The lowest energy per electron in the attractive Hubbard model on a two-dimensional net with 10-rings and three sites per cell

Spin-½ electrons move on an infinite two-dimensional lattice with sites A, B and C in each cell. Each cell's bonds, with the far end's cell offset in brackets, are of three types:
  α: A–C
  β: B–C, C–B(0,1)
  γ: A–A(1,1)
Coordination numbers are 3 for A and C, and 2 for B.

  H = −Σ_bonds t T_ij + Σ_sites U d_i,

with T_ij = Σ_σ (c†_iσ c_jσ + h.c.), n_i = n_i↑ + n_i↓ and d_i = n_i↑ n_i↓. Here t = 1 and U = −1. What is the least x = x_c for which H + xN ≥ 0 at every electron number N? Then −x_c is the infimum of the energy per electron.

Bounds are rounded outwards (lower ones down, upper ones up), and Lanczos's values of Δ up. Percentages come from the printed bounds.

A lower bound on x_c. A pair of energy Δ shows that x_c ≥ −Δ/2. At wave vector k the one-electron levels solve ε³ + (2 cos(k₁ + k₂))ε² − (3 + 2 cos k₂)ε − 2 cos k₁ − 4 cos(k₁ + k₂) − 2 cos(k₁ + 2k₂) = 0. Apply 3 c†_A↑ c†_A↓ + c†_B↑ c†_B↓ + 2 c†_C↑ c†_C↓, summed over the cells R with phase exp(ik·R) at k = (0, 0), to the empty lattice. Lanczos's recursion from this state has the diagonal elements −1, 0, −3/4105, ≈0.0015037, ≈−0.0053537 and squared couplings 79/7, 4105/553, ≈7.2553, ≈7.3444. Numbers marked ≈ are rounded from exact fractions, which the later steps use. Two vectors give Δ = −0.5 − √(0.25 + 79/7) ≤ −3.8964, and further ones −4.6676, −4.9650 and −5.1115.
A larger basis has every configuration, up to translation, that H reaches in a few steps from a pair within one site. With 153 of them, the lowest Δ is about −5.229 at k = (0, 0), −4.715 at (0, π/2), −4.278 at (0, π), −5.154 at (2π/3, −2π/3), −4.481 at (2π/3, 2π/3), −4.709 at (π, 0) and −5.132 at (π, π). At k = (0, 0) the proved bounds are:
steps | configurations | x_c is at least
1 | 11 | 1.9486
2 | 25 | 2.3350
3 | 49 | 2.4863
4 | 91 | 2.5593
6 | 233 | 2.6540
9 | 581 | 2.7137
10 | 733 | 2.7232
One electron at k = (0, 0) has energy at most −2.7615, so x_c ≥ 2.7615, which is better.

An upper bound. Spread the terms of one cell of H + xN over equivalent places in a cluster operator h, or in several (I, II, …). The whole is then a positive sum of symmetric copies of these, so if the empty state is lowest in each, it is an exact ground state. The table has the least x for which this was proved, with each type of term's total shared equally and with the shares optimized. In equal sharing, each of several clusters counts once for every symmetric copy that it has per cell. Sites are named by position, so B10 is site B of cell (1,0).
row | sites | bonds | equal weights | optimized | excess over 2.7615 | seconds
(a) | A00 C00; B00 C00; A00 A11 | 1α; 1β; 1γ | 3.261 | 2.982 | 8.0% | <0.1
(b) | A00 B00 C00; A00 C00 A11 | 1α 1β; 1α 1γ | 3.476 | 2.931 | 6.1% | 0.2
(c) | A00 B00 C00 A11 | 1α 1β 1γ | 2.986 | 2.912 | 5.4% | <0.1
(d) | A00 B00 C00 A11 C11 | 2α 1β 1γ | 3.324 | 2.892 | 4.7% | 0.2
(e) | A00 B00 C00 B01 A11 | 1α 2β 1γ | 2.972 | 2.900 | 5.0% | 0.1
(f) | A00 B00 C00 A11 B11 C11 | 2α 2β 1γ | 2.886 | 2.886 | 4.5% | 0.2
(g) | A00 A11 B11 C11 B12 A22 | 1α 2β 2γ | 3.248 | 2.867 | 3.8% | 0.2
(h) | A00 B00 C00 B01 A11 B11 C11 | 2α 3β 1γ | 2.940 | 2.877 | 4.2% | 0.8
(i) | A00 C10 A11 B11 C11 B12 A22 | 1α 3β 2γ | 3.768 | 2.856 | 3.4% | 0.8
(j) | A00 B00 C00 B01 A11 B11 C11 B12 | 2α 4β 1γ | 2.871 | 2.871 | 4.0% | 4
(k) | A00 C10 A11 B11 C11 B12 C12 A22 | 1α 4β 2γ | 4.162 | 2.848 | 3.1% | 4

Row (a), with sites numbered from 1 as listed, has bonds α 12 in I, β 12 in II and γ 12 in III. At x = 2.99, take
  h on I = −T_12 + 0.372 d_1 − 1.267 d_2 + 0.612 n_1 + 1.643 n_2.
  h on II = −2 T_12 − d_1 + 0.267 d_2 + 2.99 n_1 + 1.347 n_2.
  h on III = −T_12 − 1.372(d_1 + d_2)/2 + 2.378(n_1 + n_2)/2.
With 1, 2, … electrons the lowest levels are all positive: about 0.002, 0.005, 1.89, 3.62 on I; 0.006, 0.01, 4.13, 7.94 on II; 0.19, 0.006, 1.88, 3.38 on III. So x_c ≤ 2.99. The table's 2.982 has a separate certificate, not shown, with less rounded coefficients.

Row (b) has bonds α 13, β 23 in I and α 12, γ 13 in II. At x = 2.94, take
  h on I = −0.302 T_13 − 2 T_23 + 0.121 d_1 − d_2 − 0.439 d_3 + 0.16 n_1 + 2.94 n_2 + 1.952 n_3.
  h on II = −0.698 T_12 − T_13 − 0.933 d_1 − 0.188 d_3 − 0.561 d_2 + 1.8 n_1 + 0.98 n_3 + 0.988 n_2.
The levels are all positive: about 0.004, 0.01, 0.44, 0.86, 5.04, 8.79 on I; 0.11, 0.007, 0.87, 1.49, 3.85, 5.85 on II. So x_c ≤ 2.94. The table's 2.931 has a separate certificate.

Row (d) has bonds α 13 45, β 23, γ 14. At x = 2.9, take
  h = −0.927 T_13 − 0.073 T_45 − 2 T_23 − T_14 − 0.709 d_1 − 0.291 d_4 − d_2 − 1.123 d_3 + 0.123 d_5 + 1.814 n_1 + 1.086 n_4 + 2.9 n_2 + 2.876 n_3 + 0.024 n_5.
The levels are all positive: about 0.004, 0.009, 0.06, 0.21, 1.01, 1.58, 3.88, 5.90, 10.40, 14.40. So x_c ≤ 2.9. The table's 2.892 has a separate certificate.

Row (g) has bonds α 24, β 34 45, γ 12 26. At x = 2.87, take
  h = −T_24 − 2(T_34 + T_45)/2 − (T_12 + T_26)/2 − 0.218(d_1 + d_6)/2 − 0.782 d_2 − (d_3 + d_5)/2 − d_4 + 0.974(n_1 + n_6)/2 + 1.896 n_2 + 2.87(n_3 + n_5)/2 + 2.87 n_4.
The levels are all positive: about 0.04, 0.003, 0.46, 0.85, 1.31, 1.70, 2.98, 4.01, 5.79, 7.27, 10.97, 14.22. So x_c ≤ 2.87. The table's 2.867 has a separate certificate.

Row (k) is best, and equal weights reach only 2.871. Result: 2.7615 ≤ x_c ≤ 2.848. So no larger complex can lie more than 0.0865 per electron below the best of the trial states. The upper bound comes from row (k), by a separate certificate that is not shown.